Sturmian bounds for Li₂H₆¹¹⁺ as a piece of the simple cubic lattice

Nuclei 1–8, of charges 1, 1, 3, 1, 3, 1, 1, 1, are fixed at (0,0,1), (0,1,1), (1,0,0), (1,0,1), (1,1,0), (1,1,1), (2,0,1) and (2,1,1), in units of 1.2. An electron in ℝ³, at distances r₁, …, r₈ from them, has H = −½Δ − 1/r₁ − 1/r₂ − 3/r₃ − 1/r₄ − 3/r₅ − 1/r₆ − 1/r₇ − 1/r₈ in atomic units. We enclose its ground energy E.

Bounds are rounded outwards (lower ones down, upper ones up), and the ratios Mv/v up for E's lower bound and down for its upper one. Gaps and percentages of −E come from the printed bounds.

The point group C₂v makes the sites within {1,2,7,8}, {3,5} and {4,6} equivalent. The table gives the distances Rᵢⱼ, the potential of the other charges Zⱼ, and ⟨H⟩ (rounded up) in each nucleus's own 1s orbital. Distances, overlaps and matrices are shown rounded, but used unrounded.
site | to 1 | to 2 | to 3 | to 4 | to 5 | to 6 | to 7 | to 8 | Σ Zⱼ/Rᵢⱼ | 1s energy
1 | 0 | 1.2 | 1.70 | 1.2 | 2.08 | 1.70 | 2.4 | 2.68 | 6.26 | −6.12
3 | 1.70 | 2.08 | 0 | 1.2 | 1.2 | 1.70 | 1.70 | 2.08 | 6.06 | −10.5
4 | 1.2 | 1.70 | 1.2 | 0 | 1.70 | 1.2 | 1.2 | 1.70 | 7.95 | −7.18
Site 3 gives E ≤ −10.5, and merging all 12 units of charge gives E ≥ −72.

In the inner product of −½Δ + k²/2, k/rᵢ = Σₙ Pᵢₙ/n, where Pᵢₙ projects on the n² Sturmians of shell n about site i (hydrogen orbitals, all with exponent k). So H ≥ −k²/2 exactly when K = Σ ZᵢPᵢₙ/n is at most k (Birman–Schwinger). Past shell N, replacing 1/n by 1/(N+1) raises K and gives a lower bound on E, while replacing it by 0 gives an upper bound. As Σₙ Pᵢₙ = 1, either leaves a finite matrix.

For N = 1, K ≤ 6 + ½Σ ZᵢPᵢ₁, and that sum's nonzero eigenvalues are those of Mᵢⱼ = S(Rᵢⱼ)Zⱼ, with the overlap S(R) = (1+kR)e^(−kR). For a positive v, the top one lies between the least and greatest (Mv)ᵢ/vᵢ (Collatz–Wielandt). At k = 7.6, S(1.2) = 0.0011 and the rest are under 0.0005. With v = 1 the greatest ratio is 3.005. So K ≤ 6 + 3.005/2 ≤ 7.6, and E ≥ −28.88.
For the upper bound, K ≥ Σ ZᵢPᵢ₁. At k = 3.25, S(1.2) = 0.099, S(1.70) = 0.026, S(2.08) = 0.0090, S(2.4) = 0.0036 and S(2.68) = 0.0016. With v = 1 on {3,5} alone the least ratio is 3.297. So K reaches 3.297 ≥ 3.25, and E ≤ −5.28125.

More shells, with k tuned, give these bounds in interval arithmetic. Only functions invariant under C₂v are needed, as the ground state is positive.
N | functions | tail 12/(N+1) | lower | upper | gap/(−E) | time
1 | 3 | 6 | −28.2 | −5.4 | 204% | 20 ms
2 | 13 | 4 | −18.1 | −6.6 | 103% | 10 ms
3 | 34 | 3 | −14.2 | −8.3 | 53% | 10 ms
4 | 70 | 12/5 | −12.5 | −9.5 | 27% | 20 ms
6 | 203 | 12/7 | −11.56 | −10.78 | 7.0% | 50 ms
8 | 444 | 4/3 | −11.37 | −11.02 | 3.1% | 0.1 s
12 | 1378 | 12/13 | −11.27 | −11.15 | 1.1% | 2.0 s
13 | 1729 | 6/7 | −11.261 | −11.172 | 0.80% | 3.2 s
From N = 8 to 13 the gap falls like N^−2.8. The upper bound passes site 3's −10.5 by N = 6. An uncertified Ritz calculation in 398 Gaussians gives −11.226.

A cut only misprices the weight beyond it. Here, uncertified, are the N = 13 trial state's weights ⟨Pᵢₙ⟩ in percent, the Gaussians' ⟨1/rᵢ⟩ = −∂E/∂Zᵢ, and the same derivative of the N = 2 lower bound.
site | n=1 | 2 | 3 | 4 | 5 | 6 | 7 | n>7 | ⟨1/rᵢ⟩ | at N=2
1 | 0.1 | 0.6 | 4.1 | 14.9 | 28.0 | 24.3 | 9.0 | 19.0 | 0.564 | 1.97
3 | 38.0 | 19.4 | 16.4 | 13.7 | 5.8 | 2.0 | 1.3 | 3.4 | 1.86 | 3.96
4 | 1.0 | 6.2 | 19.9 | 30.5 | 19.8 | 7.1 | 4.3 | 11.2 | 0.783 | 1.98
So ⟨−½Δ⟩ ≈ −11.23 + 4×0.564 + 6×1.86 + 2×0.783 ≈ 3.8. Cutting only some sites from 8 shells to 2 drops the lower bound from −11.37 to −13.99 for {1,2,7,8} (23% of −E), −12.42 for {3,5} (9.4%) and −12.21 for {4,6} (7.5%).

Changing the charge of {4,6}, at N = 8:
charge | E
0.25 | [−10.21, −9.88]
0.5 | [−10.59, −10.26]
0.75 | [−10.98, −10.63]
1 | [−11.37, −11.02]
1.25 | [−11.77, −11.41]
1.5 | [−12.17, −11.82]
E is concave in it, with slope −2⟨1/r₄⟩. So the chords from 1 to 0.25 and 1.5 prove 0.54 ≤ ⟨1/r₄⟩ ≤ 1.15.